Building Bazley's bound for ¹A′, ³A′ and ³A″ in LiHeH⁴⁺ (isosceles triangle with apex angle 120°, R = 2 bohr)

Two electrons move in the continuum around fixed nuclei: He and H are each a distance R from Li, at an angle of 120°, where R = 2. In atomic units Ĥ = h₁ + h₂ + 1/r₁₂, with h = −∇²/2 − 2/r_He − 3/r_Li − 1/r_H. Energies omit the nuclear repulsion, 3/2 + 6/2 + 2/3.464 ≈ 5.077. The point group is Cs, with He at (1.53, 0, 0), Li at (−0.44, −0.38, 0) and H at (−1.75, 1.13, 0). In each of the sectors ¹A′ (totally symmetric), ³A′ and ³A″ (transforming like z), the levels are E₀ ≤ E₁ ≤ …, with each multiplet counted once. Which configurations carry the lower bound on E₀?

Bounds are rounded outwards (lower ones down, upper ones up). Gaps and percentages come from the printed numbers.

The states of h below −1.19 are counted by the eigenvalues above 1 of its Birman–Schwinger kernel. Expanding that in 1518 Sturmians, with a bound on the rest, shows that eigenvalue number 17 is at most 0.985, so there are only 16: 12×a′ + 4×a″. Gaussian orbitals |i⟩ approximate those, and 6×a′ + 2×a″ more, marked °, allow for correlation. Bounds on their residuals prove h ≥ Σ eᵢ|i⟩⟨i| − 1.19(1 − P), where P projects on all 24. These are the main ones used below, with their radius about the centre of charge, their mean inverse distance from each kind of centre (which shows where they sit) and their e:

orbital | √⟨r²⟩ | ⟨1/r_He⟩ | ⟨1/r_Li⟩ | ⟨1/r_H⟩ | e
1a′ | 0.801 | 0.51 | 2.99 | 0.50 | −6.013
2a′ | 1.59 | 1.96 | 0.59 | 0.31 | −3.835
3a′ | 1.76 | 0.40 | 0.78 | 0.95 | −2.726
1a″ | 1.61 | 0.51 | 0.81 | 0.43 | −2.481
4a′ | 1.8 | 0.61 | 0.80 | 0.52 | −2.365
5a′ | 1.9 | 0.71 | 0.85 | 0.37 | −2.257
2a″ | 2.3 | 0.60 | 0.52 | 0.37 | −1.769
7a′ | 2.8 | 0.54 | 0.46 | 0.36 | −1.669
3a″ | 2.5 | 0.38 | 0.48 | 0.42 | −1.550
4a″ | 3.2 | 0.33 | 0.45 | 0.32 | −1.359
11a′ | 3.6 | 0.31 | 0.40 | 0.40 | −1.255
13a′° | 1.7 | 0.68 | 1.59 | 0.49 | −1.042
6a″° | 2.0 | 0.44 | 1.36 | 0.42 | −0.626
16a′° | 2.1 | 1.20 | 1.01 | 0.46 | −0.548
18a′° | 2.3 | 0.49 | 2.05 | 0.63 | −0.202

Without repulsion a configuration has its bare energy, the sum of its e. A state with an electron outside P is only known to lie above −6.013 − 1.19 = −7.203, a ceiling on every bound from these orbitals. Bazley's projection restores part of the repulsion: by Cauchy–Schwarz, 1/r₁₂ is at least the operator that is (Q r₁₂ Q)⁻¹ on a set Q of configurations and 0 elsewhere, so that replacement lowers every level. A bound is set either by an eigenvalue of the matrix inside Q or by something left outside. Q starts from the lowest configuration. Each later step adds the lowest one outside if that holds the bound down, and otherwise the one that gains most at that step. The first few give a certificate: with their bare energies D on a diagonal and a rounded matrix M ≥ Q r₁₂ Q, completing squares in D + M⁻¹ − x leaves as many negative ones as there are eigenvalues below x. That is done with the exact M⁻¹ and shown rounded, without terms under 0.0005, and rounding M and x can leave it a little below the table's row for the same configurations. The conclusions use each table's last row, and not these short certificates.

¹A′ has 18·19/2 (a′⊗a′) + 6·7/2 (a″⊗a″) = 192 configurations. From above, 256 correlated Gaussians give −10.3147, which leaves 1.7113 to recover from bare (1a′)².

added to Q | its bare energy | bound set by | E₀ ≥ | recovered
(1a′)² | −6.013 − 6.013 = −12.026 | Q's matrix | −10.665 | 79.5%
1a′ 5a′ | −6.013 − 2.257 = −8.270 | Q's matrix | −10.641 | 80.9%
1a′ 18a′° | −6.013 − 0.202 = −6.215 | Q's matrix | −10.624 | 81.9%
1a′ 13a′° | −6.013 − 1.042 = −7.055 | Q's matrix | −10.603 | 83.2%
1a′ 2a′ | −6.013 − 3.835 = −9.848 | Q's matrix | −10.589 | 84.0%
1a′ 11a′ | −6.013 − 1.255 = −7.268 | Q's matrix | −10.578 | 84.6%
1a′ 3a′ | −6.013 − 2.726 = −8.739 | Q's matrix | −10.568 | 85.2%
all 192 |  | Q's matrix | −10.467 | 91.1%

For the first three, with x = −10.626:

rows of M | rows of M⁻¹, to four decimals | diagonal of D + M⁻¹ − x
0.735  −0.166  −0.118 | 1.4108  0.1433  0.1113 | 0.0108
−0.166  1.777  −0.183 | 0.1433  0.5835  0.0715 | 2.9395
−0.118  −0.183  1.731 | 0.1113  0.0715  0.5928 | 5.0038

The quadratic form is about 5.004(v₃ + 0.022v₁ + 0.014v₂)² + 2.938(v₂ + 0.048v₁)² + 0.0015v₁². Outside Q nothing is below 1a′ 2a′ at −9.848, so E₀ ≥ −10.626, against the table's −10.624.

³A′ has 18·17/2 (a′⊗a′) + 6·5/2 (a″⊗a″) = 168 configurations. From above, 256 correlated Gaussians give −9.2963, which leaves 0.5517 to recover from bare 1a′ 2a′.

added to Q | its bare energy | bound set by | E₀ ≥ | recovered
1a′ 2a′ | −6.013 − 3.835 = −9.848 | Q's matrix | −9.349 | 90.4%
1a′ 7a′ | −6.013 − 1.669 = −7.682 | Q's matrix | −9.345 | 91.2%
2a′ 4a′ | −3.835 − 2.365 = −6.200 | Q's matrix | −9.341 | 91.9%
1a′ 5a′ | −6.013 − 2.257 = −8.270 | Q's matrix | −9.337 | 92.6%
1a′ 4a′ | −6.013 − 2.365 = −8.378 | Q's matrix | −9.333 | 93.3%
2a′ 13a′° | −3.835 − 1.042 = −4.877 | Q's matrix | −9.332 | 93.5%
1a′ 16a′° | −6.013 − 0.548 = −6.561 | Q's matrix | −9.331 | 93.7%
all 168 |  | Q's matrix | −9.320 | 95.7%

For the first three, with x = −9.345:

rows of M | rows of M⁻¹, to four decimals | diagonal of D + M⁻¹ − x
2.02  −0.25  −0.22 | 0.5052  0.0432  0.0445 | 0.0022
−0.25  2.89  0.03 | 0.0432  0.3498  −0.0004 | 2.0128
−0.22  0.03  2.47 | 0.0445  −0.0004  0.4088 | 3.5538

The quadratic form is about 3.554(v₃ + 0.013v₁)² + 2.013(v₂ + 0.021v₁)² + 0.0008v₁². Outside Q nothing is below 1a′ 3a′ at −8.739, so E₀ ≥ −9.345, against the table's −9.341.

³A″ has 18·6 (a′⊗a″) = 108 configurations. From above, 256 correlated Gaussians give −7.8173, which leaves 0.6767 to recover from bare 1a′ 1a″.

added to Q | its bare energy | bound set by | E₀ ≥ | recovered
1a′ 1a″ | −6.013 − 2.481 = −8.494 | Q's matrix | −7.885 | 90.0%
1a′ 4a″ | −6.013 − 1.359 = −7.372 | Q's matrix | −7.873 | 91.8%
1a′ 6a″° | −6.013 − 0.626 = −6.639 | Q's matrix | −7.863 | 93.2%
1a′ 3a″ | −6.013 − 1.550 = −7.563 | Q's matrix | −7.860 | 93.7%
1a″ 5a′ | −2.481 − 2.257 = −4.738 | Q's matrix | −7.858 | 94.0%
1a′ 2a″ | −6.013 − 1.769 = −7.782 | Q's matrix | −7.856 | 94.3%
5a′ 6a″° | −2.257 − 0.626 = −2.883 | Q's matrix | −7.855 | 94.4%
all 108 |  | Q's matrix | −7.837 | 97.1%

For the first three, with x = −7.864:

rows of M | rows of M⁻¹, to four decimals | diagonal of D + M⁻¹ − x
1.642  −0.395  −0.198 | 0.6508  0.1131  0.1212 | 0.0208
−0.395  2.986  −0.666 | 0.1131  0.3869  0.1662 | 0.8789
−0.198  −0.666  1.685 | 0.1212  0.1662  0.6734 | 1.8984

The quadratic form is about 1.898(v₃ + 0.064v₁ + 0.088v₂)² + 0.864(v₂ + 0.119v₁)² + 0.0009v₁². Outside Q nothing is below 1a′ 2a″ at −7.782, so E₀ ≥ −7.864, against the table's −7.863.

Taking out of the full Q every configuration with an orbital of one symmetry lowers the bounds by:

orbitals | ¹A′ | ³A′ | ³A″
a′ | 1.559 (to bare (1a′)²) | 0.528 (to bare 1a′ 2a′) | 0.657 (to bare 1a′ 1a″)
a″ | 0.017 | 0.001 | 0.657 (to bare 1a′ 1a″)

The full bounds took 14 s. In the vector that attains each (uncertified), the slack comes from the projected repulsion and from replacing h by e. Those two parts reach from the unrounded bound up to that vector's own true energy, and so need not add up to the gap to the Gaussians' upper bound. That gap is also given relative to the ionization energy (the ion's ground energy, from a separate trial function, less this level's upper bound: −6.007 + 10.314 = 4.307 for ¹A′, −6.007 + 9.296 = 3.289 for ³A′, −6.007 + 7.817 = 1.810 for ³A″).

sector | leading weights | true − projected repulsion | ⟨h₁ + h₂⟩ − bare | gap
¹A′ | (1a′)² 0.973, 1a′ 2a′ 0.011, 1a′ 5a′ 0.0053 | 1.6199 − 1.4667 = 0.1532 | 0.0203 | 0.1523 (3.5%)
³A′ | 1a′ 2a′ 0.995, 1a′ 4a′ 0.0019, 1a′ 5a′ 0.0016 | 0.5263 − 0.5184 = 0.0079 | 0.0172 | 0.0237 (0.72%)
³A″ | 1a′ 1a″ 0.953, 1a′ 2a″ 0.020, 1a′ 4a″ 0.016 | 0.6219 − 0.6087 = 0.0132 | 0.0121 | 0.0197 (1.1%)